Smearing bounds for a quantum plasma of two species

Point charges Z fill space on a rigid background of charge density −3/(4πr_s³), with Coulomb forces, in Hartree units. We bound the ground-state energy per particle, ε, at r_s = 0.08, 0.5, 4 and 15.

Species | Fixed share | Z | Mass | Statistics
A | 0.6 | 4 | 1 | Fermi, two flavours
B | 0.4 | 5 | 3 | Fermi, two flavours

Bounds are rounded outwards (lower ones down, upper ones up) unless marked ≈, and each species' trial energy is rounded up. Gaps come from the printed numbers.

Following Lieb and Narnhofer, smear each charge over a radius R, with a share Q(y) of it within yR. By Newton's theorem that lowers the repulsion, and with the self-energies Z²α/R added the electrostatic energy is positive. Here α = (1 + ∫₀¹Q²/y² dy)/2. The background costs ZβR²/(2r_s³) more, with β = ∫₀¹y² dQ. The best R = r_s∛(Zα/β) bounds the potential energy by −cZ^(5/3)/r_s, where c = (3/2)∛(α²β).

(a) The density ∝ (1 + 5y²)(1 − y²)/y² has Q = (3/4)y + y³ − (3/4)y⁵, so Q²/y² = 9/16 + (3/2)y² − (1/8)y⁴ − (3/2)y⁶ + (9/16)y⁸. Then 2α = 1 + 9/16 + 1/2 − 1/40 − 3/14 + 1/16 = 66/35, and β = 1/4 + 3/5 − 15/28 = 11/35. So ∛(α/β) = 1.442 and c ≤ 0.9807.

(b) The density ∝ y³(1 + 5y)(1 − y⁶) has Q = (182/451)y⁶ + (780/451)y⁷ − (91/451)y¹² − (420/451)y¹³, so Q²/y² = (33124/203401)y¹⁰ + (283920/203401)y¹¹ + (608400/203401)y¹² − (33124/203401)y¹⁶ − (294840/203401)y¹⁷ − (655200/203401)y¹⁸ + (8281/203401)y²² + (76440/203401)y²³ + (176400/203401)y²⁴. Then 2α = 1 + 33124/2237411 + 23660/203401 + 46800/203401 − 33124/3457817 − 16380/203401 − 655200/3864619 + 8281/4678223 + 3185/203401 + 7056/203401 = 19176232439/16621726319, and β = 273/902 + 1820/1353 − 78/451 − 364/451 = 1807/2706. So ∛(α/β) = 0.9524 and c ≤ 0.9086.

(c) The density ∝ (1 + 2y³)(1 − y³)/y has Q = (10/9)y² + (4/9)y⁵ − (5/9)y⁸, so Q²/y² = (100/81)y² + (80/81)y⁵ − (28/27)y⁸ − (40/81)y¹¹ + (25/81)y¹⁴. Then 2α = 1 + 100/243 + 40/243 − 28/243 − 10/243 + 5/243 = 350/243, and β = 5/9 + 20/63 − 4/9 = 3/7. So ∛(α/β) = 1.189 and c ≤ 0.9087.

The uniform ball has α = β = 3/5 and c = 9/10, the best of these. Here ⟨Z^(5/3)⟩ = 0.6 × 10.0794 + 0.4 × 14.6201 = 11.8957, which one radius for all would raise to ∛(⟨Z²⟩²⟨Z⟩) = ∛(19.6² × 4.4) = 11.9121. Ideal Fermi seas bound the kinetic energy by (0.6 × 0.292735 + 0.4 × 0.0744663)/r_s² ≈ 0.205428/r_s². From above, fermions take the best of a Fermi sea, a polarized one and a polarized determinant of Gaussians on a bcc lattice. The species are either mixed but independent, or apart in neutral domains, and the table has each one's energy per particle.

r_s | 0.08 | 0.5 | 4 | 15
ε ≥, uniform balls of one radius | −102.0 | −20.63 | −2.668 | −0.7139
ε ≥, (a) | −113.8 | −22.52 | −2.904 | −0.7769
ε ≥, (b) | −103.1 | −20.80 | −2.690 | −0.7197
ε ≥, (c) | −103.1 | −20.80 | −2.690 | −0.7198
ε ≥, uniform balls with R ∝ ∛Z | −101.8 | −20.60 | −2.664 | −0.7129
A mixed | −1.4 (sea) | −8.52 (crystal) | −1.567 (crystal) | −0.4537 (crystal)
B mixed | −68.3 (crystal) | −16.44 (crystal) | −2.354 (crystal) | −0.6487 (crystal)
ε ≤, mixed | −28.1 | −11.68 | −1.881 | −0.5317
A apart | 10.8 (sea) | −9.61 (crystal) | −1.881 (crystal) | −0.5503 (crystal)
B apart | −78.8 (crystal) | −20.72 (crystal) | −3.032 (crystal) | −0.8399 (crystal)
ε ≤, apart | −25.0 | −14.05 | −2.341 | −0.6661
best gap/(0.9⟨Z^(5/3)⟩/r_s) | 55% | 31% | 12% | 6.6%